A particle in a convex octagon

The vertices are A(0, 0), B(7, 0), C(8, 2), D(8, 3), E(7, 4), F(4, 6), G(2, 6) and H(0, 2). Bound the lowest eigenvalue λ of the continuum −∇² with hard walls.

Bounds are rounded outwards (lower ones down, upper ones up), and mean energies are rounded up. Gaps and errors come from the printed bounds.

Each side has a linear function d that vanishes on it, and a point's distance from it is d/|∇d|.

side | function | length | value at (4, 3) | length/distance
AB | d₁ = y | 7 | 3 | 7/3
BC | d₂ = y + 14 − 2x | √5 | 9 | 5/9
CD | d₃ = 8 − x | 1 | 4 | 1/4
DE | d₄ = 11 − x − y | √2 | 4 | 1/2
EF | d₅ = 26 − 2x − 3y | √13 | 9 | 13/9
FG | d₆ = 6 − y | 2 | 3 | 2/3
GH | d₇ = 2x + 2 − y | 2√5 | 7 | 10/7
HA | d₈ = x | 2 | 4 | 1/2

The area is S = 37.5, the perimeter P = 23.728, and the last column adds up to Q = 7.6786. As 4d₁ + d₅ + d₇ = 28, the inradius is R ≤ 28/(4 + √13 + √5) ≤ 2.846. With j = 2.4048255… the first zero of J₀, the classical inequalities for convex regions give:

name | inequality | bound
Hersch | λ ≥ (π/2R)² | 0.3046
Makai | λ ≥ (πP/4S)² | 0.2469
Faber–Krahn | λ ≥ πj²/S | 0.4844
Pólya–Szegő | λ ≤ j²Q/2S | 0.5921
Pólya | λ ≤ (πP/2S)² | 0.9879

Next, |∇ψ|² = (1/10)(∂xψ + 3∂yψ)² + (1/10)(3∂xψ − ∂yψ)². The longest chords in these directions are 2×(1, 3) (between G and A) and (16/7)×(3, −1) (between C and (8/7, 30/7)). On a chord t×v, the squared derivative along v costs at least π²/t², so λ ≥ π²(1/40 + 49/2560) ≥ 0.4356.

Barta's bound is the infimum of −∇²φ/φ for a positive φ. With φ = d₁^0.9 d₂^0.2 d₃^0.6 d₅^0.7 d₆^0.3 d₇^0.6 d₈^0.4 that ratio is

0.09/d₁² + 0.8/d₂² + 0.24/d₃² + 2.73/d₅² + 0.21/d₆² + 1.2/d₇² + 0.24/d₈² − 0.36/(d₁d₂) + 3.78/(d₁d₅) + 0.54/(d₁d₆) + 1.08/(d₁d₇) − 0.48/(d₂d₃) − 0.28/(d₂d₅) + 0.12/(d₂d₆) + 1.2/(d₂d₇) + 0.32/(d₂d₈) − 1.68/(d₃d₅) + 1.44/(d₃d₇) + 0.48/(d₃d₈) − 1.26/(d₅d₆) + 0.84/(d₅d₇) + 1.12/(d₅d₈) − 0.36/(d₆d₇) − 0.96/(d₇d₈).

Exact Bernstein coefficients on 22 triangles show it to be at least 0.365. At (4.1, 3), where d = (3, 8.8, 3.9, 3.9, 8.8, 3, 7.2, 4.1), it is 0.3662. This bound is below Faber–Krahn's.

Crouzeix–Raviart elements prove λ₂ ≥ 1.14, so Temple's bound is mean − variance/(1.14 − mean). The trial states are d₁d₂d₃d₄d₅d₆d₇d₈ times a polynomial. The mean energy and variance below belong to the polynomial that is best for Temple, and Rayleigh's upper bound has its own.

degree | terms | mean | variance | Temple | Rayleigh | gap/Rayleigh | time
0 | 1 | 0.8388 | 0.581 | no bound | 0.8388 | – | 10 ms
1 | 3 | 0.6683 | 0.1812 | 0.2841 | 0.6538 | 57% | 10 ms
2 | 6 | 0.6275 | 0.1579 | 0.3194 | 0.6005 | 47% | 10 ms
4 | 15 | 0.6171 | 0.1346 | 0.3596 | 0.5620 | 36% | 20 ms
6 | 28 | 0.6112 | 0.11915 | 0.3858 | 0.5489 | 30% | 40 ms
8 | 45 | 0.6044 | 0.10423 | 0.4097 | 0.5439 | 25% | 70 ms

Lehmann–Goerisch with 1126 quintic finite-element functions gives 0.5399879 ≤ λ ≤ 0.5399882. Measured from the latter, Temple's error at degree 8 is about 33 times Rayleigh's. At E, with 168.7°, ψ grows as r^1.07, but these polynomials as r².